Which solvable potential comes closest to a harmonic trap with a Gaussian dimple?

In the continuum in three dimensions, H = −½∇² + V(r) (ħ = 1, unit mass), with V(r) = r²/2 − 20e^(−8r²). With n radial nodes, bound the levels (n = 0, ℓ = 0), (n = 1, ℓ = 0), (n = 1, ℓ = 1) and (n = 2, ℓ = 0) by pointwise comparison with solvable potentials. Errors, in brackets, are relative to the kinetic energy.

Bounds are rounded outwards (lower ones down, upper ones up). Errors and the gap come from the printed numbers.

Let U be V plus the centrifugal term. If U − W ≥ c everywhere, min–max puts each level above c plus W's level, and U − W ≤ c puts it below. Each c is proved in interval arithmetic, for rounded parameters. Only some of the forms tried are listed. On each side the last is the best, leaving aside any that barely improves on a simpler one. Errors are measured from the middle of the node count's interval.

For n = 0, ℓ = 0, U = r²/2 − 20e^(−8r²), and a validated node count gives −1.469 < E < −1.468, with a kinetic energy near 4.67.
- The Coulomb form, W = ½[s(s − 1)/r² − b/r], has the level ½[−b²/(2n + 2s)²]. With s = 1 and b = 7.33: W = −3.665/r and U − W ≥ 2.443, tightest at r ≈ 0.28. Adding ½[−(7.33/2)²] ≈ −6.716 gives E ≥ −4.28 (60%).
- The Pöschl–Teller form, W = ½[α²s(s − 1)/sinh²(αr) − α²b(b + 1) sech²(αr)], has the level ½[−α²(b − s − 2n)²] if b > s + 2n. With α = 3.1, s = 1 and b = 1.71: W = −22.2668505 sech²(3.1r) and U − W ≥ 0.673, tightest at r ≈ 0.30 and 1.0. Adding ½[−(3.1·0.71)²] ≈ −2.422 gives E ≥ −1.75 (6.0%).
- From below, the search found no gain from moving s away from 1 in the Coulomb form.
- The oscillator form, W = ½[s(s − 1)/r² + b²r²], has the level ½[b(4n + 2s + 1)]. With s = 1 and b = 1: W = 0.5r² and U − W ≤ 0, tightest at r = ∞. Adding ½[1·3] ≈ 1.500 gives E ≤ 1.50 (64%).
- The trigonometric Rosen–Morse form, W = ½[s(s − 1)α²/sin²(αr) − bα cot(αr)], has the level ½[−b²/(2n + 2s)² + α²(n + s)²] inside a wall at π/α. With α = 0.48, s = 1.57 and b = 13.7: W = 0.10309248/sin²(0.48r) − 3.288 cot(0.48r) and U − W ≤ 9.046, tightest at r ≈ 0.15 and 0.52. Adding ½[0.7536² − (13.7/3.14)²] ≈ −9.234 gives E ≤ −0.18 (28%).
- From above, the search found no gain from moving s away from 1 in the oscillator form.
The gap is 34%. This is how far the two best curves lie from U:
r | 0.11 | 0.22 | 0.42 | 0.73 | 1.2
probability inside r | 2% | 14% | 50% | 85% | 98%
Pöschl–Teller, below | 1.04 | 0.21 | 0.25 | 0.26 | 0.10
trigonometric Rosen–Morse, above | 1.99 | 0.86 | 0.32 | 0.94 | 3.61

For n = 1, ℓ = 0, U = r²/2 − 20e^(−8r²), and a validated node count gives 2.373 < E < 2.374, with a kinetic energy near 1.75.
- Pöschl–Teller, with α = 1.6, s = 0.86 and b = 3.15: W = −0.154112/sinh²(1.6r) − 16.7328 sech²(1.6r) and U − W ≥ 1.668, tightest at r ≈ 0.16 and 1.5. Adding ½[−(1.6·0.29)²] ≈ −0.108 gives E ≥ 1.56 (46%).
- Coulomb, with s = 1 and b = 8.11: W = −4.055/r and U − W ≥ 3.814, tightest at r ≈ 0.29 and 1.6. Adding ½[−(8.11/4)²] ≈ −2.055 gives E ≥ 1.75 (36%).
- Oscillator, with s = 1 and b = 1: W = 0.5r² and U − W ≤ 0, tightest at r = ∞. Adding ½[1·7] ≈ 3.500 gives E ≤ 3.50 (64%).
- Trigonometric Rosen–Morse, with α = 0.91, s = 1.06 and b = 3.26: W = 0.02633358/sin²(0.91r) − 1.4833 cot(0.91r) and U − W ≤ 1.822, tightest at r ≈ 0.76 and 2.5. Adding ½[1.8746² − (3.26/4.12)²] ≈ 1.444 gives E ≤ 3.27 (51%).

For n = 1, ℓ = 1, U = r²/2 − 20e^(−8r²) + 1/r², and a validated node count gives 4.222 < E < 4.223, with a kinetic energy near 2.70.
- Coulomb, with s = 2 and b = 10.4: W = 1/r² − 5.2/r and U − W ≥ 4.502, tightest at r ≈ 1.7. Adding ½[−(10.4/6)²] ≈ −1.5022 gives E ≥ 2.99 (46%).
- Pseudoharmonic, with s = 1.05 and b = 0.953: W = 0.02625/r² + 0.4541045r² and U − W ≥ 0.422, tightest at r ≈ 0.36 and 2.1. Adding ½[0.953·7.1] ≈ 3.383 gives E ≥ 3.80 (16%).
- Trigonometric Rosen–Morse, with α = 0.79, s = 2.14 and b = 3.98: W = 0.76127718/sin²(0.79r) − 1.5721 cot(0.79r) and U − W ≤ 1.736, tightest at r ≈ 0.77 and 2.6. Adding ½[2.4806² − (3.98/6.28)²] ≈ 2.876 gives E ≤ 4.62 (15%).
- Oscillator, with s = 2 and b = 1: W = 1/r² + 0.5r² and U − W ≤ 0, tightest at r = ∞. Adding ½[1·9] ≈ 4.500 gives E ≤ 4.50 (10%).

For n = 2, ℓ = 0, U = r²/2 − 20e^(−8r²), and a validated node count gives 4.566 < E < 4.567, with a kinetic energy near 2.78.
- Coulomb, with s = 1 and b = 10.3: W = −5.15/r and U − W ≥ 4.473, tightest at r ≈ 1.7. Adding ½[−(10.3/6)²] ≈ −1.4735 gives E ≥ 2.99 (57%).
- Pöschl–Teller, with α = 0.94, s = 0.76 and b = 5.65: W = −0.08058432/sinh²(0.94r) − 16.5995305 sech²(0.94r) and U − W ≥ 3.442, tightest at r ≈ 0.17 and 2.1. Adding ½[−(0.94·0.89)²] ≈ −0.350 gives E ≥ 3.09 (53%).
- Oscillator, with s = 1 and b = 1: W = 0.5r² and U − W ≤ 0, tightest at r = ∞. Adding ½[1·11] ≈ 5.500 gives E ≤ 5.50 (34%).
- Trigonometric Rosen–Morse, with α = 0.8, s = 1.1 and b = 4.37: W = 0.0352/sin²(0.8r) − 1.748 cot(0.8r) and U − W ≤ 2.519, tightest at r ≈ 0.72 and 3.0. Adding ½[2.48² − (4.37/6.2)²] ≈ 2.827 gives E ≤ 5.35 (28%).

By these comparisons, the step from (n = 1, ℓ = 1) up to (n = 2, ℓ = 0) is between −1.5 and 1.6, which leaves their order open.